Density-matrix bounds for LiAlH₂ as its Al–H bonds stretch, (4e, 8o)

The model geometry is planar C2v, with these bond lengths in Å: Li–Al 2.65; each Al–H 1.62. Angle: H1–Al–H2 108°. From there Al–H1 and Al–H2 are set to r = 1.4, 1.62, 1.9, 2.3, 2.8 and 3.2 Å, the pieces moving rigidly. At each point H is the Coulomb Hamiltonian of 4 electrons in the 8 natural orbitals of a ¹A₁ CASSCF/def2-SVP solution, with 7 inner orbitals (5 a₁, 1 b₁, 1 b₂) kept full. This finite model is defined by its integrals in double precision, and its lower bounds say nothing about the continuum.

Orbitals at 1.62 Å (C2v labels; main atomic weights; outer means beyond the valence shells):
1 (a₁): σ(Al–H); H 1s 55%, Al 3p 23%
2 (b₂): σ(Al–H); H 1s 63%, Al 3p 36%
3 (a₁): σ*(Al–H); H 1s 43%, Al 3s 32%
4 (b₂): σ*(Al–H); Al 3p 55%, H 1s 34%, non-valence 11%
5 (b₂), 6 (a₁): outer
7 (b₁): partly outer Al p
8 (b₁): outer H p

E(r) is H's lowest singlet eigenvalue, in millihartree (mEh) from −250.406 hartree. The correlation energy will mean its depth below the restricted Hartree–Fock solution of H that is reached from Φ, the closed-shell determinant of these orbitals with most weight in that state. How do the lower bounds hold up along this path, and do MP2 or coupled cluster fall below them?

Energy bounds are rounded outwards (lower ones down, upper ones up), and MP2, CCSD and CCSD(T) energies towards E. The bounds' gaps, and the percentages that follow, come from the printed numbers.

⟨H⟩ is linear in the one- and two-electron density matrices (the moments), so its minimum under conditions that every state obeys is a lower bound, here certified in interval arithmetic. The minimizing moments are called the optimum. With annihilators a, occupations n = a†a and their total N, ⟨B†B⟩ ≥ 0 for any linear combination B of monomials aa (D), a†a† (Q) or a†a (G). For aaa (T1) or a†aa (T2), the three-electron terms cancel in ⟨B†B + BB†⟩ ≥ 0. The moments are spin-invariant, and obey the sum rules ⟨X(N − 4)⟩ = ⟨XS_z⟩ = 0 for X = 1 or a†a.

Full CI gives the trial state Ψ (¹A₁), which is numerically exact, so the gaps below are the lower bounds' own slack.
r | natural occupations | weight of Φ | correlation energy | E ≤
1.4 Å | 1.98 1.97 0.02 0.01 0.01 0.01 0.00 0.00 | 0.98 | 40.5 | −11.714
1.62 Å | 1.97 1.97 0.02 0.02 0.01 0.01 0.00 0.00 | 0.97 | 43.2 | −42.872
1.9 Å | 1.96 1.95 0.04 0.03 0.01 0.01 0.00 0.00 | 0.96 | 48.5 | −20.937
2.3 Å | 1.92 1.91 0.09 0.06 0.00 0.00 0.00 0.00 | 0.92 | 59.8 | 42.828
2.8 Å | 1.83 1.80 0.23 0.14 0.00 0.00 0.00 0.00 | 0.82 | 86.4 | 112.390
3.2 Å | 1.69 1.65 0.40 0.26 0.00 0.00 0.00 0.00 | 0.69 | 120 | 147.933

Lower bounds, with each gap as a share of the correlation energy:
r | DQ | DQG | DQG+T1 | DQG+T1+T2
1.4 Å | −37.2 (63%) | −12.746 (2.5%) | −12.338 (1.5%) | −11.729 (0.037%)
1.62 Å | −66.2 (54%) | −43.790 (2.1%) | −43.443 (1.3%) | −42.887 (0.035%)
1.9 Å | −42.7 (45%) | −21.784 (1.7%) | −21.479 (1.1%) | −20.952 (0.031%)
2.3 Å | 23.47 (32%) | 42.097 (1.2%) | 42.353 (0.79%) | 42.813 (0.025%)
2.8 Å | 88.9 (27%) | 111.573 (0.95%) | 111.996 (0.46%) | 112.376 (0.016%)
3.2 Å | 85.6 (52%) | 146.727 (1.0%) | 147.579 (0.30%) | 147.908 (0.021%)
mean seconds | 0.1 | 0.2 | 0.4 | 2.4

Next is the DQG optimum, uncertified. An eigenvalue is the least value of a condition's mean square over B with coefficients of norm 1 (– if above −10⁻⁵).
r | DQG gap | largest difference from Ψ's occupations | T1 eigenvalue | T2 eigenvalue | gap closed by T1
1.4 Å | 1.032 | 0.0021 | −0.0022 | −0.0043 | 40%
1.62 Å | 0.918 | 0.0016 | −0.0018 | −0.0041 | 38%
1.9 Å | 0.847 | 0.0015 | −0.0013 | −0.0032 | 36%
2.3 Å | 0.731 | 0.0022 | −0.0011 | −0.0027 | 35%
2.8 Å | 0.817 | 0.0063 | −0.0056 | −0.010 | 52%
3.2 Å | 1.206 | 0.018 | −0.018 | −0.034 | 71%

At 1.62 Å, Ψ has the leading weights |22000000⟩ 0.969, |11110000⟩ 0.0085, |20200000⟩ 0.0042 (digits are occupations of that point's natural orbitals, in order). The DQG optimum violates T2, for example on orbitals 2 [σ(Al–H)] and 5, 6 [outer]. Take B₁ = a†₅↓a₆↑a₂↑ and B₂ = a†₆↓a₅↑a₂↑ (braces are anticommutators).
rounded mean of | Ψ | DQG
{B₁†, B₁} = n₂↑(1−n₅↓)n₆↑ + (1−n₂↑)n₅↓(1−n₆↑) = n₅↓ − n₂↑n₅↓ + n₂↑n₆↑ − n₅↓n₆↑ | 0.00265 | 0.00246
{B₂†, B₂} = n₂↑n₅↑(1−n₆↓) + (1−n₂↑)(1−n₅↑)n₆↓ | 0.00174 | 0.00119
{B₁†, B₂} = −[n₂↑ + (1−n₂↑)]a†₆↑a†₆↓a₅↓a₅↑ = −a†₆↑a†₆↓a₅↓a₅↑ | −0.00203 | −0.00191
In the last column the cross term's size exceeds the Cauchy–Schwarz limit √(0.00246×0.00119) = 0.00171. For B = 2B₁ + 3B₂, ⟨B†B + BB†⟩ = 4×0.00246 + 9×0.00119 − 12×0.00191 = −0.00237, against 0.00190 in Ψ. Alone, this 2×2 block gives E ≥ −43.788, closing 0.2% of the gap.

At 3.2 Å, where the DQG gap is largest in mEh, Ψ has the leading weights |22000000⟩ 0.694, |11110000⟩ 0.131, |02200000⟩ 0.054. The DQG optimum violates T2, for example on orbitals 1 [σ(Li–Al, Al–H)] and 3, 4 [σ*(Al–H)]. Take B₁ = a†₁↑a₄↑a₃↑, B₂ = a†₃↓a₄↑a₁↓ and B₃ = a†₄↓a₃↑a₁↓.
rounded mean of | Ψ | DQG
{B₁†, B₁} = (1−n₁↑)n₃↑n₄↑ + n₁↑(1−n₃↑)(1−n₄↑) = n₁↑ − n₁↑n₃↑ − n₁↑n₄↑ + n₃↑n₄↑ | 0.719 | 0.709
{B₂†, B₂} = n₁↓(1−n₃↓)n₄↑ + (1−n₁↓)n₃↓(1−n₄↑) | 0.088 | 0.108
{B₃†, B₃} = n₁↓n₃↑(1−n₄↓) + (1−n₁↓)(1−n₃↑)n₄↓ | 0.063 | 0.042
{B₁†, B₂} = [n₄↑ + (1−n₄↑)]a†₃↑a†₃↓a₁↓a₁↑ = a†₃↑a†₃↓a₁↓a₁↑ | −0.221 | −0.258
{B₁†, B₃} = −[n₃↑ + (1−n₃↑)]a†₄↑a†₄↓a₁↓a₁↑ = −a†₄↑a†₄↓a₁↓a₁↑ | 0.111 | 0.082
{B₂†, B₃} = −[n₁↓ + (1−n₁↓)]a†₄↑a†₄↓a₃↓a₃↑ = −a†₄↑a†₄↓a₃↓a₃↑ | −0.062 | −0.069
For B = B₁ + 3B₂ + 2B₃, the last column gives ⟨B†B + BB†⟩ = 0.709 + 9×0.108 + 4×0.042 − 6×0.258 + 4×0.082 − 12×0.069 = −0.199, against 0.137 in Ψ. Alone, this 3×3 block gives E ≥ 147.187, closing 38% of the gap.

That optimum also violates T1, for example on orbitals 1 [σ(Li–Al, Al–H)], 2 [σ(Al–H)] and 3, 4 [σ*(Al–H)]. Take B₁ = a₂↑a₁↓a₁↑, B₂ = a₃↓a₃↑a₂↑ and B₃ = a₄↓a₄↑a₂↑.
rounded mean of | Ψ | DQG
{B₁†, B₁} = n₁↑n₁↓n₂↑ + (1−n₁↑)(1−n₁↓)(1−n₂↑) = 1 − n₁↑ − n₁↓ − n₂↑ + n₁↑n₁↓ + n₁↑n₂↑ + n₁↓n₂↑ | 0.718 | 0.713
{B₂†, B₂} = n₂↑n₃↑n₃↓ + (1−n₂↑)(1−n₃↑)(1−n₃↓) | 0.087 | 0.111
{B₃†, B₃} = n₂↑n₄↑n₄↓ + (1−n₂↑)(1−n₄↑)(1−n₄↓) | 0.062 | 0.044
{B₁†, B₂} = [n₂↑ + (1−n₂↑)]a†₁↑a†₁↓a₃↓a₃↑ = a†₁↑a†₁↓a₃↓a₃↑ | −0.221 | −0.258
{B₁†, B₃} = [n₂↑ + (1−n₂↑)]a†₁↑a†₁↓a₄↓a₄↑ = a†₁↑a†₁↓a₄↓a₄↑ | −0.111 | −0.082
{B₂†, B₃} = [n₂↑ + (1−n₂↑)]a†₃↑a†₃↓a₄↓a₄↑ = a†₃↑a†₃↓a₄↓a₄↑ | 0.062 | 0.069
For B = B₁ + 3B₂ − 2B₃, the last column gives ⟨B†B + BB†⟩ = 0.713 + 9×0.111 + 4×0.044 − 6×0.258 + 4×0.082 − 12×0.069 = −0.160, against 0.123 in Ψ. Alone, this 3×3 block gives E ≥ 147.069, closing 28% of the gap.

MP2, CCSD (iterated from the CISD amplitudes) and CCSD(T) are floating-point values for the same H, on the restricted Hartree–Fock solution that Φ relaxes to.
r | HOMO–LUMO gap (hartree) | MP2 | CCSD | CCSD(T)
1.4 Å | 0.74 | −0.2 | −11.610 | −11.684
1.62 Å | 0.69 | −29.6 | −42.757 | −42.834
1.9 Å | 0.62 | −4.6 | −20.774 | −20.879
2.3 Å | 0.50 | 66.1 | 43.10 | 42.928
2.8 Å | 0.35 | 151.2 | 112.96 | 112.561
3.2 Å | 0.27 | 204.3 | 148.93 | 148.058
All the values shown lie above the upper bounds, and so above E.

One point's lower bound and another's upper bound enclose E(3.2 Å) − E(1.62 Å), which the trial energies put at 190.805.
conditions | at least | at most | width over that
DQG | 146.727 − (−42.872) = 189.599 | 147.933 − (−43.790) = 191.723 | 1.1%
DQG+T1 | 147.579 − (−42.872) = 190.451 | 147.933 − (−43.443) = 191.376 | 0.48%
DQG+T1+T2 | 147.908 − (−42.872) = 190.78 | 147.933 − (−42.887) = 190.82 | 0.021%
DQ proves that 1.62 Å is the lowest of these points in this orbital space.